Order of two Bloch levels at Γ in a hexagonal lattice with plane group p3m1

A particle in the infinite continuum has H = −∇² + V, with

V = 0.2 C₁ + 0.1 C₂
C₁ = cos x + cos y + cos(x − y)
C₂ = sin(3x − 2y) − sin(3x − y) + sin(2x − 3y) − sin(2x + y) − sin(x − 3y) + sin(x + 2y)

The coordinates are the phases bᵢ·r of the cell's reciprocal basis, so ∇² = ∂x² + ∂x∂y + ∂y², with energies in units of ħ²b₁²/2m. Reciprocal vectors G = (h, j) have integer entries, and |G|² = h² + hj + j².

At Bloch vector k = (0, 0), sector A is even under (x, y) → (−x + y, y) and (−x + y, −x). Sector B is odd under (−y, −x) and (−x + y, y). Bound their lowest levels, E_A and E_B, and Δ = E_B − E_A.

Bounds and percentage ranges are rounded outwards (lower limits down, upper ones up), and each term in a sum's upper bound is rounded up. Percentages, and bounds on Δ for this V, come from the printed numbers.

Term by term V ≥ −(0.2×3 + 0.1×6) = −1.2, and subdividing the cell proves V ≥ v = −0.82.

Sector A has symmetrized waves of kinetic energy 0, 1, 1, …, of which three are needed.

function | kinetic energy t | mean square
f₁ = 1 | 0 | 1
f₂ = cos x + cos y + cos(x − y) | 1 | 3/2
f₃ = sin(3x − 2y) − sin(3x − y) + sin(2x − 3y) − sin(2x + y) − sin(x − 3y) + sin(x + 2y) | 7 | 3

C₁f₁ = f₂
C₂f₁ = f₃
Vf₁ = 0.2 f₂ + 0.1 f₃

So f₁ has energy θ = 0, and squared couplings (after normalization) w₂ = 0.2²×(3/2) = 0.06 and w₃ = 0.1²×3 = 0.03. W = V − v is nonnegative with mean 0.82 in f₁, so Cauchy–Schwarz gives W ≥ |Wf₁⟩⟨Wf₁|/⟨f₁, Wf₁⟩ (Aronszajn). This rank-one term lifts the lowest level of −∇² + v from −0.82 to at least E, for any E between that and the next level, 0.18, at which Σ w/(t + v − E) ≤ 0.82²/(E + 0.82) − 0.82. At E = −0.16 the left side is 0.06/0.34 + 0.03/6.34 ≤ 0.177 + 0.005 = 0.182 and the right is at least 0.198, so E_A ≥ −0.16. V averages 0.2 in f₂, so f₁ + u f₂ has energy (0.6 u + 1.8 u²)/(1 + 1.5 u²), and u = −0.16 gives E_A ≤ −0.04.

Sector B starts at t = 3, 7, 7, …, of which five are needed.

function | t | mean square
g₁ = sin(2x − y) − sin(x − 2y) − sin(x + y) | 3 | 3/2
g₂ = cos(3x − 2y) − cos(3x − y) − cos(2x − 3y) + cos(2x + y) + cos(x − 3y) − cos(x + 2y) | 7 | 3
g₃ = sin(3x − 2y) + sin(3x − y) − sin(2x − 3y) − sin(2x + y) − sin(x − 3y) − sin(x + 2y) | 7 | 3
g₄ = cos(4x − 3y) − cos(4x − y) − cos(3x − 4y) + cos(3x + y) + cos(x − 4y) − cos(x + 3y) | 13 | 3
g₅ = cos(5x − 3y) − cos(5x − 2y) − cos(3x − 5y) + cos(3x + 2y) + cos(2x − 5y) − cos(2x + 3y) | 19 | 3

C₁g₁ = (1/2) g₃
C₂g₁ = (1/2) g₂ − (1/2) g₄ − (1/2) g₅
Vg₁ = 0.05 g₂ + 0.1 g₃ − 0.05 g₄ − 0.05 g₅

Here θ = 3, and w₂ = 0.05²×2 = 0.005, w₃ = 0.1²×2 = 0.02, w₄ = 0.05²×2 = 0.005 and w₅ = 0.05²×2 = 0.005. Now W has mean 0.82, and E = 2.9913 lies between 2.18 and 6.18. The sum is 0.025/3.1887 + 0.005/9.1887 + 0.005/15.1887 ≤ 0.00785 + 0.00055 + 0.00033 = 0.00873, against 0.82²/0.8113 − 0.82 ≥ 0.00879, so E_B ≥ 2.9913. V averages 0.1 in g₃, so g₁ + u g₃ has energy (3 + 0.4 u + 14.2 u²)/(1 + 2 u²), and u = −0.024 gives E_B ≤ 2.9952.

So far 3.0313 ≤ Δ ≤ 3.1552, which already puts A lower. Now let P project on a sector's n functions of least kinetic energy, listed above or not. Ritz's upper bound ignores the rest. Schur's lower bound keeps the couplings to them, but lowers V to −0.82 among them. Aronszajn's lowers W = V + 0.82 ≥ 0 to WP(PWP)⁻¹PW, and also bounds the second level, which Temple's inequality needs.

sector | n | Ritz (upper) | Schur | Aronszajn | Temple | (upper − best lower)/splitting | time
A | 1 | 0.00 | −0.18 | −0.16 | −0.51 | 5.3% | 4 ms
A | 3 | −0.0480 | −0.0545 | −0.0544 | −0.0921 | 0.21% | 4 ms
A | 8 | −0.053691 | −0.053784 | −0.053783 | −0.054721 | 0.0030% | 3 ms
A | 19 | −0.05377445 | −0.05377484 | −0.05377484 | −0.05378620 | 1.3×10⁻⁵% | 4 ms
B | 1 | 3.0000 | 2.9912 | 2.9913 | 2.9889 | 0.29% | 2 ms
B | 3 | 2.99373 | 2.99281 | 2.99281 | 2.99104 | 0.030% | 3 ms
B | 8 | 2.9928808 | 2.9928791 | 2.9928791 | 2.9928727 | 5.6×10⁻⁵% | 3 ms

Hence 3.04665355 ≤ Δ ≤ 3.04665564, and A is lower. Among all the levels at this k (uncertified), E_A is band 1 and E_B is band 13.

First-order perturbation theory gives Δ = 3. Second order gives 0 − 0.06/1 − 0.03/7 ≈ −0.0642857 for A, which is provably too low, by 0.34% to 0.35% of |Δ|. For B it gives 3 − 0.025/4 − 0.005/10 − 0.005/16 ≈ 2.9929375, which is provably too high, by about 0.0019% of |Δ|.

By Hellmann–Feynman, ⟨C⟩ is a level's slope in that term's amplitude. Every term has mean 0 in f₁ and g₁. The means in the converged states are uncertified, and the last column is proved.

term | mean in state A | in state B | Δ without the term
C₁ | −0.44 | −0.05 | [3.00, 3.01]
C₂ | −0.10 | −0.04 | [3.04, 3.05]